Two electrons in a box with a barrier, in one dimension

Two electrons (ħ = m = 1) move in the continuum between hard walls at x = ±5, in the potential v(x) = 4χ[0, 1], where χ is 1 on its interval and 0 elsewhere. They have the softened Coulomb repulsion w(r) = 1/√(r² + 0.0625). E is the lowest singlet, and E′ the lowest triplet.

Bounds, including those on w, one-electron levels and Onsager's cost, are rounded outwards (lower ones down, upper ones up). Tabulated gaps come from the printed numbers.

The lowest one-electron levels are:
orbital | free wavenumber | energy to first order in v | certified at least
1 | (1/10)π | 0.049 + 0.774 | 0.171
2 | (1/5)π | 0.197 + 0.097 | 0.259
3 | (3/10)π | 0.444 + 0.602 | 0.684
4 | (2/5)π | 0.790 + 0.306 | 1.032
Dropping w gives E ≥ 2 × 0.171 = 0.342, and w ≥ w(10) ≥ 0.099 raises that to 0.441.

Onsager: w is positive definite, so the two electrons with countercharges 0.4 and 0.3 at −2.5 and 3 have energy ≥ 0, self-terms included. In place of their repulsion, v gains 0.4w(|x + 2.5|) + 0.3w(|x − 3|), at a cost of ½(2 + 0.4² + 0.3²)w(0) + 0.12w(5.5) ≤ 4.522. The new levels give E ≥ 2 × 0.804 − 4.522 = −2.914, worse than dropping w.

A preliminary trial state gives E ≤ 0.64. Bazley's inequality w ≥ P[P(w + c)⁻¹P]⁻¹P − c holds for any projection P and shift c > 0. If P keeps the orbital products with energy under the cutoff 0.64 + c, all others stay at or above 0.64, and a finite matrix gives the bound. For the orbitals (1,1) alone, ⟨w⟩ ≈ 1.405 would become 1/0.8910 − 0.2 ≈ 0.922 at c = 0.2. The cutoff 0.84 keeps (1,1), (1,2) and (2,2), where 1/(w + 0.2) ≈ [[0.891, −0.099, −0.007], [−0.099, 2.481, 0.112], [−0.007, 0.112, 0.776]]. From unrounded entries and orbital energies, H becomes [[1.271, 0.045, 0.004], [0.045, 0.639, −0.058], [0.004, −0.058, 1.616]], which gives 0.632. The best trial state's main configurations in the first eight orbitals have these uncertified weights.
orbitals | energy | in that matrix's lowest state | in the best trial state
(1,2) | 0.171 + 0.259 = 0.430 | 0.9915 | 0.9829
(2,3) | 0.259 + 0.684 = 0.943 | left out | 0.0064
(1,1) | 2 × 0.171 = 0.342 | 0.0049 | 0.0049
(2,2) | 2 × 0.259 = 0.518 | 0.0035 | 0.0035
(1,4) | 0.171 + 1.032 = 1.203 | left out | 0.0019
(1,3) | 0.171 + 0.684 = 0.855 | left out | 0.0004
all others | – | 0.0001 | under 0.0005

Rayleigh–Ritz gives upper bounds, and gaps are relative to w's effect, 0.293.
c | cutoff | states | lower | upper | gap | time
0.2 | 0.84 | 3 | 0.6323 | 0.6408 | 2.9% | 20 ms
1 | 1.64 | 8 | 0.63473 | 0.63499 | 0.089% | 20 ms
3 | 3.64 | 22 | 0.634785 | 0.634824 | 0.013% | 20 ms
10 | 10.64 | 77 | 0.634788 | 0.634813 | 0.0085% | 30 ms
30 | 30.64 | 233 | 0.634788 | 0.634813 | 0.0085% | 70 ms
So 0.634788 ≤ E ≤ 0.634813. Even without w, the enclosures of the orbital energies would leave a gap of 2.2×10⁻⁵. The trial state has ⟨w⟩ ≈ 0.198 and largest natural occupations 1.018, 0.982, under 0.001, under 0.001.

The same method encloses the other state.
state | bound without w | main orbitals and weight | lower | upper | minus E
lowest triplet | 0.430 | (1,2), 99% | 0.634812 | 0.634837 | [−0.000001, 0.000049]

Other repulsions give:
w | E | E′ − E (≥ 0 by Lieb–Mattis)
0.1/√(r² + 0.0625) | [0.45105, 0.45110] | [0.00123, 0.00132]
0.25/√(r² + 0.0625) | [0.48312, 0.48315] | [0.00019, 0.00026]
0.5/√(r² + 0.0625) | [0.53439, 0.53443] | [0.00004, 0.00012]
1.5/√(r² + 0.0625) | [0.73285, 0.73288] | [0, 0.00004]